Frustrating spins 1/2 on an 11-site fragment of the face-centred cubic lattice

All 11 sites have spin s = 1/2. H = Σ J Sᵢ·Sⱼ over 18 bonds:
J = 3 on 5–7, 6–8, 9–11, 10–11
J = 2 on 1–7, 2–8, 3–7, 4–8, 5–11, 6–11
J = x on 1–3, 1–5, 2–4, 2–6, 3–5, 4–6, 5–9, 6–10
As x rises from 0, bound the first point x* at which the ground state's total spin changes.

Bounds are rounded outwards (lower ones down, upper ones up), and the intercepts and slopes of the states' lines are rounded up. Percentages come from the printed bounds.

Write H = A + xB. For x ≤ 0, Lieb–Mattis applies to the sublattices {1…6,9,10} and {7,8,11}, of spins 8×1/2 = 4 and 3×1/2 = 3/2, so S = 5/2. Let E be the lowest energy with S = 5/2, and F that of the other 5 sectors. Certified diagonalization (<0.1 s) gives, at x = 0:
S | multiplets | energy ≥ | slope ⟨B⟩ ≤
1/2 | 132 | −9.164 | 1.526
3/2 | 165 | −9.354 | 1.679
5/2 | 110 | −9.543 | 1.833
7/2 | 44 | −5.182 | 1.810
9/2 | 10 | −0.525 | 1.890
11/2 | 1 | 5.999 | 2.001

Split B into solvable pieces, with S(…) summing spins:
  0.5 S(1,3,5)² ≥ 0.5×(1/2)×(3/2) = 0.375; likewise S(2,4,6)²
  S₅·S₉ ≥ −(1/2)×(1/2 + 1) = −0.75; likewise S₆·S₁₀
Subtract the squares' s(s+1) terms, 3×0.75 = 2.25. So B ≥ 2×0.375 − 2×0.75 − 2.25 = −3. By Weyl, F ≥ −9.354 − 3x while E's state at x = 0 gives E ≤ −9.542 + 1.833x, so x* ≥ 0.188/4.833 ≥ 0.0388.

E and F are concave, so they lie above their chords and below their states' lines ⟨A⟩ + x⟨B⟩. The spin holds while one of E's lines is under F's chords, and has changed once one of F's lines is under E's chords. A coarse scan first finds the spin changed at x = 1, so start there.
x = 1: E ≥ −7.786 with line −9.412 + 1.628x, and F ≥ −9.141 (S = 1/2) with line −7.675 − 1.464x.
  −9.542 + 1.833x minus F's chord is −0.188 at 0 and 1.432 at 1, so x* ≥ 1×0.188/1.62 ≥ 0.11.
  −7.675 − 1.464x minus E's chord is 1.868 at 0 and −1.353 at 1, so x* ≤ 1×1.868/3.221 ≤ 0.58.
x = 0.3: E ≥ −8.998 with line −9.537 + 1.801x, and F ≥ −8.857 (S = 3/2) with line −9.347 + 1.638x.
  [0, 0.3] is safe: at worst, at 0.3, −8.996 < −8.857.
  −9.537 + 1.801x minus F's chord is −0.1397 at 0.3 and 1.405 at 1, so x* ≥ 0.3 + 0.7×0.1397/1.5447 ≥ 0.36.
x = 0.5: E ≥ −8.641 with line −9.525 + 1.771x, and F ≥ −8.533 (S = 3/2) with line −9.333 + 1.604x.
  [0.3, 0.5] is safe: at worst, at 0.5, −8.639 < −8.533.
  −9.525 + 1.771x minus F's chord is −0.1065 at 0.5 and 1.387 at 1, so x* ≥ 0.5 + 0.5×0.1065/1.4935 ≥ 0.535.
  −7.675 − 1.464x minus E's chord is 0.234 at 0.5 and −1.353 at 1, so x* ≤ 0.5 + 0.5×0.234/1.587 ≤ 0.574.
x = 0.6: E ≥ −8.465 with line −9.514 + 1.752x, and F ≥ −8.57 (S = 1/2) with line −7.735 − 1.39x.
  −9.525 + 1.771x minus F's chord is −0.1065 at 0.5 and 0.1076 at 0.6, so x* ≥ 0.5 + 0.1×0.1065/0.2141 ≥ 0.549.
  −7.735 − 1.39x minus E's chord is 0.211 at 0.5 and −0.104 at 0.6, so x* ≤ 0.5 + 0.1×0.211/0.315 ≤ 0.567.
x = 0.56: E ≥ −8.5343 with line −9.5193 + 1.7591x, and F ≥ −8.5142 (S = 1/2) with line −7.7393 − 1.3834x.
  [0.5, 0.56] is safe: at worst, at 0.56, −8.534 < −8.515.
  −9.5193 + 1.7591x minus F's chord is −0.020004 at 0.56 and 0.10616 at 0.6, so x* ≥ 0.56 + 0.04×0.020004/0.126164 ≥ 0.5663.
  −7.7393 − 1.3834x minus E's chord is 0.020296 at 0.56 and −0.10434 at 0.6, so x* ≤ 0.56 + 0.04×0.020296/0.124636 ≤ 0.5666.

So 0.5663 ≤ x* ≤ 0.5666. The width is 0.053% of the lower end, and Weyl's bound reached 6.9% of that end. To first order in x, S = 3/2 would cross at (−9.354 + 9.543)/(1.833 − 1.679) ≈ 1.23. Classical spins start to cant near 0.667. Further diagonalization finds a ground state with S = 1/2 at x = 0.568, 1, 2, 3, 4, 6, 10 and 20.